Barta bounds for the even (0,0) level of charges 3 and 1 in a plane at R = 0.2

An electron in ℝ² has H = −½Δ − 3/r_A − 1/r_B in atomic units, with A and B fixed 0.2 apart. With ξ = (r_A+r_B)/0.2 and η = (r_B−r_A)/0.2, the even (0,0) state is f(ξ)g(η), where f has no node and g has no node. We enclose its energy E without any integral.

Bounds are rounded outwards (lower ones down, upper ones up). Gaps come from the printed bounds.

The atomic ψ = exp(−6r_A) has Hψ/ψ = −18 − 1/r_B, which has no floor. With both cusps, exp(−6r_A − 2r_B) has Hψ/ψ = −20 − 12cos θ, where AB subtends θ at the electron, so −32 ≤ E ≤ −8.

For E = −50p², 2r_Ar_B(H−E) acts on fg as the sum of
X = −(ξ²−1)∂² − ξ∂ + p²(ξ²−1) − 0.8ξ and Y = −(1−η²)∂² + η∂ + p²(1−η²) − 0.4η.
X's lowest eigenvalue α and Y's lowest β grow with p and cancel at this level, so α + β ≥ 0 at some p proves E ≥ −50p². By Barta's inequality they lie within the ranges of Xf/f and Yg/g for positive trial functions.

From below, take p = 0.693, t = (ξ−1)/(ξ+1) in [0,1), and f = (ξ+1)^(0.078) e^(−0.693ξ)h(t). Then Xf/f has the term (1.386×0.578 − 0.8)ξ ≥ 0.001108, and the rest is −0.1471 + 0.0329t − [t(1−t)²h″ + (0.5 − 4.616t + 1.344t²)h′]/h. Put h = exp(∫v dt) with v = −0.008. That makes the rest
−0.1431 − 0.0041t + 0.0109t² − (6×10⁻⁵)t³,
whose turning and end values are −0.1431 at t = 0, −0.1435 at 0.19 and −0.1364 at 1. Adding the ξ term's 0.001108, α ≥ −0.143.
Put g = exp(∫v dη) with v = 0.438 + 0.143η − 0.038η². Then Yg/g = 0.4802 − 0.4η − 0.4802η² − (1−η²)(0.3348 + 0.0493η − 0.0128η² − 0.0109η³ + 0.0014η⁴) + η(0.438 + 0.143η − 0.038η²)
= 0.1454 − 0.0113η + 0.0104η² + 0.0221η³ − 0.0143η⁴ − 0.0109η⁵ + 0.0014η⁶,
whose turning and end values are 0.1430 at η = −1, 0.1504 at −0.53, 0.1434 at 0.33, 0.1454 at 0.79 and 0.1430 at 1. So β ≥ 0.143, α + β ≥ 0, and E ≥ −50(0.693)² ≥ −24.02. Here and below, coefficients are shown rounded, but each step and value uses the exact ones.

From above, take p = 0.688, and f = (ξ+1)^(0.08) e^(−0.688ξ)h(t). Then Xf/f has the term (1.376×0.58 − 0.8)ξ ≤ −0.00192, and the rest is −0.1501 + 0.0336t − [t(1−t)²h″ + (0.5 − 4.592t + 1.34t²)h′]/h. Put h = exp(∫v dt) with v = −0.01. That makes the rest
−0.1451 − 0.0124t + 0.0136t² − 0.0001t³,
whose turning and end values are −0.1451 at t = 0, −0.1479 at 0.46 and −0.1440 at 1. Adding the ξ term's −0.00192, α ≤ −0.145.
Put g = exp(∫v dη) with v = 0.44 + 0.14η − 0.04η². Then Yg/g = 0.4733 − 0.4η − 0.4733η² − (1−η²)(0.3336 + 0.0432η − 0.0156η² − 0.0112η³ + 0.0016η⁴) + η(0.44 + 0.14η − 0.04η²)
= 0.1397 − 0.0032η + 0.0159η² + 0.0144η³ − 0.0172η⁴ − 0.0112η⁵ + 0.0016η⁶,
whose turning and end values are 0.1400 at η = −1, 0.1430 at −0.60, 0.1396 at 0.09, 0.1445 at 0.75 and 0.1400 at 1. So β ≤ 0.145, α + β ≤ 0, and E ≤ −50(0.688)² ≤ −23.66.

At p = 0.693, α's floor −0.143 becomes −0.146 without the coefficient −0.008. At p = 0.693, β's floor 0.143 becomes −0.30 without the coefficient 0.438, 0.00 without the coefficient 0.143 and 0.105 without the coefficient −0.038. Without (ξ+1)^(0.078), Xf/f would fall like −0.107ξ and give no bound.

Tuning p and the polynomials in the two exponents, of the listed degrees in t and η, gives these bounds on E. It starts from a fit to the finite-difference results below. The slack is how far the floors lie under α and β at the true p.
degrees | lower | upper | gap/(−E) | slack under α, β | time
0, 0 | −75.9 | −12.0 | 267% | 0.004, 0.5 | 2 ms
0, 1 | −32.1 | −21.0 | 46% | 0.004, 0.1 | 20 ms
1, 2 | −24.8 | −23.2 | 6.7% | 0.0002, 0.02 | 60 ms
1, 3 | −23.97 | −23.79 | 0.75% | 0.0002, 0.002 | 50 ms
2, 4 | −23.912 | −23.885 | 0.11% | 1×10⁻⁵, 0.0003 | 60 ms
3, 6 | −23.90006 | −23.89933 | 0.0031% | 1×10⁻⁶, 7×10⁻⁶ | 60 ms
4, 8 | −23.899796 | −23.899745 | 0.00021% | <10⁻⁶, <10⁻⁶ | 90 ms

Finite differences, uncertified, give E ≈ −23.8998 and α = −β ≈ −0.1440. At degree 3, the best Yg/g touches its floor at −1.00 (weight 0.12), 0.29 (weight 0.48) and 1.00 (weight 0.40), the weights being the Lagrange multipliers of the search for the highest floor. As a distribution these have ⟨η⟩ = 0.42 and ⟨η²⟩ = 0.56, against the true 0.41 and 0.56.